Rotating before bounding: eight Pauli strings on five qubits

Each site has a spin ½ with Pauli matrices X, Y, Z, and a string is a product of these. Enclose the lowest eigenvalue E₀ of
  (a) H = Z₂ − Y₂ − Z₃ − Y₁Z₂ − 2Z₁Z₃ − 2Y₂Z₄ − X₂Y₅ + 3X₃Y₅
  (b) H = −Z₂ − 2Y₂ + 4Z₃ − Y₁Z₂ + 3Z₁Z₃ + 3Y₂Z₄ − 4X₂Y₅ + 2X₃Y₅
  (c) H = 4Z₂ + Y₂ − 3Z₃ − 2Y₁Z₂ − 3Z₁Z₃ + 3Y₂Z₄ − X₂Y₅ + 3X₃Y₅

Bounds, including intermediate ones, are rounded outwards (lower ones down, upper ones up). Percentages come from the rounded numbers as printed.

(a) A sum Σ aP of mutually anticommuting strings squares to Σ a², so it is at least −√(Σ a²). Splitting the terms into such groups,
  Z₂ − Y₂ ≥ −√(1 + 1) = −√2
  −Y₁Z₂ − 2Y₂Z₄ − X₂Y₅ ≥ −√(1 + 4 + 1) = −√6
  −2Z₁Z₃ + 3X₃Y₅ ≥ −√(4 + 9) = −√13
  −Z₃ ≥ −1
and E₀ ≥ −1 − √2 − √6 − √13 ≥ −8.4693.

A unitary U = exp(iθG/2) keeps the spectrum but changes this bound, so G and θ can be chosen to improve it. A string P that anticommutes with G becomes U†PU = cP + i·sPG, where c = cos θ and s = sin θ. G = Z₁Y₃Y₅ with c = 0.6, s = 0.8 sends
  −Z₃ → −0.6Z₃ − 0.8Z₁X₃Y₅, −Y₁Z₂ → −0.6Y₁Z₂ + 0.8X₁Z₂Y₃Y₅, −2Z₁Z₃ → −1.2Z₁Z₃ − 1.6X₃Y₅, 3X₃Y₅ → 1.8X₃Y₅ − 2.4Z₁Z₃
and gives H′ = Z₂ − Y₂ − 0.6Z₃ − 0.8Z₁X₃Y₅ − 0.6Y₁Z₂ + 0.8X₁Z₂Y₃Y₅ − 3.6Z₁Z₃ + 0.2X₃Y₅ − 2Y₂Z₄ − X₂Y₅.

Grouping again,
  Z₂ − 2Y₂Z₄ − X₂Y₅ ≥ −2.45
  −0.6Y₁Z₂ − 3.6Z₁Z₃ − 0.8Z₁X₃Y₅ ≥ −3.737
  −Y₂ + 0.8X₁Z₂Y₃Y₅ ≥ −1.281
  −0.6Z₃ + 0.2X₃Y₅ ≥ −0.633
so E₀ ≥ −8.101.

For an upper bound, use the original H and take these blocks side by side (unnormalized, with Z = 1 on ↑):
  5|↑↑⟩ + 2|↑↓⟩ − i|↓↑⟩ − i|↓↓⟩ on sites 1 and 3, with ⟨Y₁⟩ = −14/31, ⟨X₃⟩ = 22/31, ⟨Z₃⟩ = ⟨Z₁Z₃⟩ = 21/31
  (1 + 3i)|↑↑⟩ − 5|↓↑⟩ on sites 2 and 4, with ⟨X₂⟩ = −2/7, ⟨Y₂⟩ = ⟨Y₂Z₄⟩ = 6/7, ⟨Z₂⟩ = −3/7
  |↑⟩ − i|↓⟩ on site 5, with ⟨Y₅⟩ = −1
A term's mean is the product of its parts' means in the blocks. This gives ⟨H⟩ = −3/7 − 6/7 − 21/31 − (−14/31)·(−3/7) − 2·(21/31) − 2·(6/7) − (−2/7)·(−1) + 3·(22/31)·(−1) = −1658/217 ≤ −7.6405.

Hence −8.101 ≤ E₀ ≤ −7.6405, a gap of 6.0% of the trial energy's depth below the spectrum's mean (at 0). Numerically (uncertified) E₀ ≈ −7.7210, so the lower bound has 83% of the slack.

(b) Grouping the terms,
  −Z₂ + 3Y₂Z₄ − 4X₂Y₅ ≥ −√(1 + 9 + 16) = −√26
  −Y₁Z₂ + 3Z₁Z₃ ≥ −√(1 + 9) = −√10
  4Z₃ + 2X₃Y₅ ≥ −√(16 + 4) = −2√5
  −2Y₂ ≥ −2
and E₀ ≥ −2 − 2√5 − √10 − √26 ≥ −14.7335.

G = Z₂Z₄Y₅ with c = 0.6, s = −0.8 sends
  −2Y₂ → −1.2Y₂ − 1.6X₂Z₄Y₅, 3Y₂Z₄ → 1.8Y₂Z₄ + 2.4X₂Y₅, −4X₂Y₅ → −2.4X₂Y₅ + 3.2Y₂Z₄
and gives H′ = −Z₂ − 1.2Y₂ − 1.6X₂Z₄Y₅ + 4Z₃ − Y₁Z₂ + 3Z₁Z₃ + 5Y₂Z₄ + 2X₃Y₅.

Grouping again,
  −Z₂ + 5Y₂Z₄ − 1.6X₂Z₄Y₅ ≥ −5.345
  −Y₁Z₂ + 3Z₁Z₃ ≥ −3.163
  −1.2Y₂ ≥ −1.2
  4Z₃ + 2X₃Y₅ ≥ −4.473
so E₀ ≥ −14.181.

For an upper bound, use the original H and take these blocks side by side:
  |↑↑⟩ + 7|↑↓⟩ on sites 1 and 3, with ⟨Y₁⟩ = 0, ⟨X₃⟩ = 7/25, ⟨Z₃⟩ = ⟨Z₁Z₃⟩ = −24/25
  6|↑↓⟩ + (−3 + 4i)|↓↓⟩ on sites 2 and 4, with ⟨X₂⟩ = −36/61, ⟨Y₂⟩ = 48/61, ⟨Z₂⟩ = 11/61, ⟨Y₂Z₄⟩ = −48/61
  |↑⟩ − i|↓⟩ on site 5, with ⟨Y₅⟩ = −1
This gives ⟨H⟩ = −11/61 − 2·(48/61) + 4·(−24/25) + 3·(−24/25) + 3·(−48/61) − 4·(−36/61)·(−1) + 2·(7/25)·(−1) ≤ −13.7554.

Hence −14.181 ≤ E₀ ≤ −13.7554, a gap of 3.1% of the trial energy's depth below the spectrum's mean (at 0). Numerically E₀ ≈ −13.8175, so the lower bound has 85% of the slack.

(c) Grouping the terms,
  4Z₂ + 3Y₂Z₄ − X₂Y₅ ≥ −√(16 + 9 + 1) = −√26
  −2Y₁Z₂ − 3Z₁Z₃ ≥ −√(4 + 9) = −√13
  −3Z₃ + 3X₃Y₅ ≥ −√(9 + 9) = −3√2
  Y₂ ≥ −1
and E₀ ≥ −1 − 3√2 − √13 − √26 ≥ −13.9473.

G = Z₁Y₃Y₅ with c = 0.6, s = 0.8 sends
  −3Z₃ → −1.8Z₃ − 2.4Z₁X₃Y₅, −2Y₁Z₂ → −1.2Y₁Z₂ + 1.6X₁Z₂Y₃Y₅, −3Z₁Z₃ → −1.8Z₁Z₃ − 2.4X₃Y₅, 3X₃Y₅ → 1.8X₃Y₅ − 2.4Z₁Z₃
and gives H′ = 4Z₂ + Y₂ − 1.8Z₃ − 2.4Z₁X₃Y₅ − 1.2Y₁Z₂ + 1.6X₁Z₂Y₃Y₅ − 4.2Z₁Z₃ − 0.6X₃Y₅ + 3Y₂Z₄ − X₂Y₅.

Grouping again,
  4Z₂ + 3Y₂Z₄ − X₂Y₅ ≥ −5.1
  −1.2Y₁Z₂ − 4.2Z₁Z₃ − 2.4Z₁X₃Y₅ ≥ −4.984
  Y₂ ≥ −1
  −1.8Z₃ − 0.6X₃Y₅ + 1.6X₁Z₂Y₃Y₅ ≥ −2.482
so E₀ ≥ −13.566.

For an upper bound, use the original H and take these blocks side by side:
  7|↑↑⟩ + 2|↑↓⟩ − 2i|↓↑⟩ − i|↓↓⟩ on sites 1 and 3, with ⟨Y₁⟩ = −16/29, ⟨X₃⟩ = 16/29, ⟨Z₃⟩ = 24/29, ⟨Z₁Z₃⟩ = 21/29
  i|↑↑⟩ + 3|↓↑⟩ on sites 2 and 4, with ⟨X₂⟩ = 0, ⟨Y₂⟩ = ⟨Y₂Z₄⟩ = −3/5, ⟨Z₂⟩ = −4/5
  |↑⟩ − i|↓⟩ on site 5, with ⟨Y₅⟩ = −1
This gives ⟨H⟩ = 4·(−4/5) − 3/5 − 3·(24/29) − 2·(−16/29)·(−4/5) − 3·(21/29) + 3·(−3/5) + 3·(16/29)·(−1) = −371/29 ≤ −12.7931.

Hence −13.566 ≤ E₀ ≤ −12.7931, a gap of 6.0% of the trial energy's depth below the spectrum's mean (at 0). Numerically E₀ ≈ −12.9674, so the lower bound has 77% of the slack.